Density-matrix bounds for HMgCl as the Mg–Cl bond stretches, (8e, 8o)

The model geometry is linear, with these bond lengths in Å: Mg–Cl 2.21; Mg–H 1.69. From there Mg–Cl is set to r = 1.9, 2.21, 2.7, 3.2, 3.8, 4.4 and 5.5 Å, the pieces moving rigidly. At each point H is the Coulomb Hamiltonian of 8 electrons in the 8 natural orbitals of a ¹A₁ CASSCF/cc-pVDZ solution, with 11 inner orbitals (7 a₁, 2 b₁, 2 b₂) kept full. This finite model is defined by its integrals in double precision, and its lower bounds say nothing about the continuum.

Orbitals at 2.21 Å (C2v labels; main atomic weights; outer means beyond the valence shells):
1 (b₁), 2 (b₂): Cl 3pπ
3 (a₁): σ on Cl; Cl 3p 83%, Cl 3s 9%
4 (a₁): σ(Mg–H); H 1s 69%, Mg 3s 20%
5 (a₁): σ*(Mg–H); Mg 3s 48%, H 1s 29%
6 (a₁): outer Cl dσ
7 (b₁), 8 (b₂): outer Cl dπ

E(r) is H's lowest singlet eigenvalue, in millihartree (mEh) from −659.759 hartree. The correlation energy will mean its depth below the restricted Hartree–Fock solution of H that is reached from Φ, the closed-shell determinant of these orbitals with most weight in that state. How do the lower bounds hold up along this path, and do MP2 or coupled cluster fall below them?

Energy bounds are rounded outwards (lower ones down, upper ones up), and MP2, CCSD and CCSD(T) energies towards E. The bounds' gaps, and the percentages that follow, come from the printed numbers.

⟨H⟩ is linear in the one- and two-electron density matrices (the moments), so its minimum under conditions that every state obeys is a lower bound, here certified in interval arithmetic. The minimizing moments are called the optimum. With annihilators a, occupations n = a†a and their total N, ⟨B†B⟩ ≥ 0 for any linear combination B of monomials aa (D), a†a† (Q) or a†a (G). For aaa (T1) or a†aa (T2), the three-electron terms cancel in ⟨B†B + BB†⟩ ≥ 0. The moments are spin-invariant, and obey the sum rules ⟨X(N − 8)⟩ = ⟨XS_z⟩ = 0 for X = 1 or a†a.

Full CI gives the trial state Ψ (¹A₁), which is numerically exact, so the gaps below are the lower bounds' own slack.
r | natural occupations | weight of Φ | correlation energy | E ≤
1.9 Å | 1.99 1.99 1.98 1.97 0.03 0.02 0.02 0.01 | 0.96 | 63.7 | −29.971
2.21 Å | 1.99 1.99 1.98 1.97 0.03 0.02 0.01 0.01 | 0.96 | 63.9 | −64.207
2.7 Å | 1.99 1.99 1.98 1.96 0.04 0.02 0.01 0.01 | 0.96 | 63.4 | −32.415
3.2 Å | 1.99 1.99 1.98 1.96 0.04 0.02 0.01 0.01 | 0.96 | 62.9 | 15.738
3.8 Å | 1.99 1.99 1.98 1.95 0.05 0.02 0.01 0.01 | 0.96 | 62.8 | 63.362
4.4 Å | 1.99 1.99 1.98 1.95 0.05 0.02 0.01 0.01 | 0.95 | 63.1 | 97.666
5.5 Å | 1.99 1.99 1.97 1.24 0.76 0.03 0.01 0.01 | 0.60 | 101 | 113.982

Lower bounds, with each gap as a share of the correlation energy:
r | DQ | DQG | DQG+T1 | DQG+T1+T2
1.9 Å | −248 (342%) | −34.04 (6.4%) | −30.597 (0.98%) | −30.023 (0.082%)
2.21 Å | −285 (346%) | −68.49 (6.7%) | −64.909 (1.1%) | −64.265 (0.091%)
2.7 Å | −249 (342%) | −36.91 (7.1%) | −33.248 (1.3%) | −32.471 (0.088%)
3.2 Å | −203 (348%) | 11.00 (7.5%) | 14.807 (1.5%) | 15.685 (0.084%)
3.8 Å | −176 (381%) | 58.38 (7.9%) | 62.306 (1.7%) | 63.309 (0.084%)
4.4 Å | −172 (427%) | 92.44 (8.3%) | 96.484 (1.9%) | 97.613 (0.084%)
5.5 Å | −478 (586%) | 109.46 (4.5%) | 113.356 (0.62%) | 113.944 (0.038%)
mean seconds | 0.07 | 0.1 | 0.3 | 1.9

Next is the DQG optimum, uncertified. An eigenvalue is the least value of a condition's mean square over B with coefficients of norm 1 (– if above −10⁻⁵).
r | DQG gap | largest difference from Ψ's occupations | T1 eigenvalue | T2 eigenvalue | gap closed by T1
1.9 Å | 4.069 | 0.0039 | −0.0041 | −0.0063 | 85%
2.21 Å | 4.283 | 0.0040 | −0.0044 | −0.0063 | 84%
2.7 Å | 4.495 | 0.0038 | −0.0040 | −0.0056 | 81%
3.2 Å | 4.738 | 0.0037 | −0.0037 | −0.0053 | 80%
3.8 Å | 4.982 | 0.0047 | −0.0037 | −0.0051 | 79%
4.4 Å | 5.226 | 0.0062 | −0.0036 | −0.0052 | 77%
5.5 Å | 4.522 | 0.028 | −0.014 | −0.015 | 86%

At 2.21 Å, Ψ has the leading weights |22220000⟩ 0.961, |22202000⟩ 0.016, |12120110⟩ 0.0038 (digits are occupations of that point's natural orbitals, in order). The DQG optimum violates T2, for example on orbitals 2 [Cl 3pπ], 3 [σ on Cl], 6 [outer Cl dσ] and 8 [outer Cl dπ]. Take B₁ = a†₈↓a₈↑a₃↑ and B₂ = a†₆↓a₈↑a₂↑ (braces are anticommutators).
rounded mean of | Ψ | DQG
{B₁†, B₁} = n₃↑n₈↑(1−n₈↓) + (1−n₃↑)(1−n₈↑)n₈↓ = n₈↓ + n₃↑n₈↑ − n₃↑n₈↓ − n₈↑n₈↓ | 0.0031 | 0.0020
{B₂†, B₂} = n₂↑(1−n₆↓)n₈↑ + (1−n₂↑)n₆↓(1−n₈↑) | 0.0023 | −0.0005
{B₁†, B₂} = −[n₈↑ + (1−n₈↑)]a†₃↑a†₆↓a₈↓a₂↑ = −a†₃↑a†₆↓a₈↓a₂↑ | −0.0017 | −0.0025
The last column's −0.0005 for B₂ is already impossible, and the cross term makes it worse. For B = B₁ + B₂, ⟨B†B + BB†⟩ = 0.0020 − 0.0005 − 2×0.0025 = −0.0035, against 0.0020 in Ψ. Alone, this 2×2 block gives E ≥ −68.19, closing 7.0% of the gap.

That optimum also violates T1, for example on orbitals 1 [Cl 3pπ], 3 [σ on Cl], 6 [outer Cl dσ] and 7 [outer Cl dπ]. Take B₁ = a₇↓a₆↑a₁↑ and B₂ = a₆↓a₆↑a₃↑.
rounded mean of | Ψ | DQG
{B₁†, B₁} = n₁↑n₆↑n₇↓ + (1−n₁↑)(1−n₆↑)(1−n₇↓) = 1 − n₁↑ − n₆↑ − n₇↓ + n₁↑n₆↑ + n₁↑n₇↓ + n₆↑n₇↓ | 0.0031 | 0.0028
{B₂†, B₂} = n₃↑n₆↑n₆↓ + (1−n₃↑)(1−n₆↑)(1−n₆↓) | 0.0050 | −0.0003
{B₁†, B₂} = [n₆↑ + (1−n₆↑)]a†₁↑a†₇↓a₆↓a₃↑ = a†₁↑a†₇↓a₆↓a₃↑ | −0.0017 | −0.0025
The last column's −0.0003 for B₂ is already impossible, and the cross term makes it worse. For B = B₁ + B₂, ⟨B†B + BB†⟩ = 0.0028 − 0.0003 − 2×0.0025 = −0.0025, against 0.0047 in Ψ. Alone, this 2×2 block gives E ≥ −68.40, closing 2.1% of the gap.

At 4.4 Å, where the DQG gap is largest in mEh, Ψ has the leading weights |22220000⟩ 0.954, |22202000⟩ 0.022, |22020200⟩ 0.0030. The DQG optimum violates T1, for example on orbitals 4 [σ(Mg–H)], 5 [σ*(Mg–H)] and 6 [partly outer σ]. For B = a₆↑a₅↑a₄↑, {B†, B} = n₄↑n₅↑n₆↑ + (1−n₄↑)(1−n₅↑)(1−n₆↑) = 1 − n₄↑ − n₅↑ − n₆↑ + n₄↑n₅↑ + n₄↑n₆↑ + n₅↑n₆↑ has the mean 0.0001 in Ψ, but −0.0017 in that optimum. Alone, this inequality gives E ≥ 92.80, closing 6.9% of the gap.

That optimum also violates T2, for example on orbitals 1, 2 [Cl 3pπ] and 7, 8 [outer Cl dπ]. Take B₁ = a†₈↓a₇↓a₂↑ and B₂ = a†₈↓a₈↑a₁↓.
rounded mean of | Ψ | DQG
{B₁†, B₁} = n₂↑n₇↓(1−n₈↓) + (1−n₂↑)(1−n₇↓)n₈↓ = n₈↓ + n₂↑n₇↓ − n₂↑n₈↓ − n₇↓n₈↓ | 0.0060 | 0.0057
{B₂†, B₂} = n₁↓n₈↑(1−n₈↓) + (1−n₁↓)(1−n₈↑)n₈↓ | 0.0028 | 0.0009
{B₁†, B₂} = [(1−n₈↓) + n₈↓]a†₂↑a†₇↓a₈↑a₁↓ = a†₂↑a†₇↓a₈↑a₁↓ | −0.0034 | −0.0040
In the last column the cross term's size exceeds the Cauchy–Schwarz limit √(0.0057×0.0009) = 0.0023. For B = B₁ + 2B₂, ⟨B†B + BB†⟩ = 0.0057 + 4×0.0009 − 4×0.0040 = −0.0067, against 0.0036 in Ψ. Alone, this 2×2 block gives E ≥ 92.73, closing 5.5% of the gap.

At 5.5 Å, Ψ has the leading weights |22220000⟩ 0.604, |22202000⟩ 0.371, |22020200⟩ 0.0058. The DQG optimum violates T1, for example on orbitals 3 [σ(Mg–H)], 4 [σ(Mg–Cl)], 5 [σ*(Mg–Cl)] and 6 [σ*(Mg–H)]. Take B₁ = a₆↓a₄↑a₃↑ and B₂ = a₆↓a₅↑a₃↑.
rounded mean of | Ψ | DQG
{B₁†, B₁} = n₃↑n₄↑n₆↓ + (1−n₃↑)(1−n₄↑)(1−n₆↓) = 1 − n₃↑ − n₄↑ − n₆↓ + n₃↑n₄↑ + n₃↑n₆↓ + n₄↑n₆↓ | 0.001 | 0.006
{B₂†, B₂} = n₃↑n₅↑n₆↓ + (1−n₃↑)(1−n₅↑)(1−n₆↓) | 0.002 | 0.000
{B₁†, B₂} = [n₃↑n₆↓ − (1−n₃↑)(1−n₆↓)]a†₄↑a₅↑ = −(1 − n₃↑ − n₆↓)a†₄↑a₅↑ | 0.001 | 0.008
In the last column B₂ has a mean square of about zero, which by Cauchy–Schwarz leaves no room for such a cross term. For B = B₁ − B₂, ⟨B†B + BB†⟩ = 0.006 + 0.000 − 2×0.008 = −0.010, against 0.001 in Ψ. Alone, this 2×2 block, the better of two tried, gives E ≥ 109.78, closing 7.1% of the gap.

MP2, CCSD (iterated from the CISD amplitudes) and CCSD(T) are floating-point values for the same H, on the restricted Hartree–Fock solution that Φ relaxes to. A value below a lower bound is marked with the first rung that shows it. Unmarked values lie above E.
r | HOMO–LUMO gap (hartree) | MP2 | CCSD | CCSD(T)
1.9 Å | 0.80 | −17.0 | −29.858 | −29.891
2.21 Å | 0.77 | −51.5 | −64.089 | −64.119
2.7 Å | 0.70 | −19.8 | −32.282 | −32.323
3.2 Å | 0.61 | 28.5 | 15.890 | 15.832
3.8 Å | 0.53 | 76.4 | 63.530 | 63.456
4.4 Å | 0.47 | 111.0 | 97.855 | 97.764
5.5 Å | 0.14 | 161.9 | 117.9 | 59.3 < DQG
CCSD(T) is below this H's exact energy at 5.5 Å, by at least 113.944 − 59.3 = 54.644 mEh (54% of the correlation energy).

One point's lower bound and another's upper bound enclose E(5.5 Å) − E(2.21 Å), which the trial energies put at 178.189.
conditions | at least | at most | width over that
DQG | 109.46 − (−64.207) = 173.667 | 113.982 − (−68.49) = 182.472 | 4.9%
DQG+T1 | 113.356 − (−64.207) = 177.563 | 113.982 − (−64.909) = 178.891 | 0.75%
DQG+T1+T2 | 113.944 − (−64.207) = 178.151 | 113.982 − (−64.265) = 178.247 | 0.054%
DQG proves that 2.21 Å is the lowest of these points in this orbital space, whereas DQ cannot rule out 1.9 Å, 2.7 Å, 3.2 Å, 3.8 Å, 4.4 Å or 5.5 Å.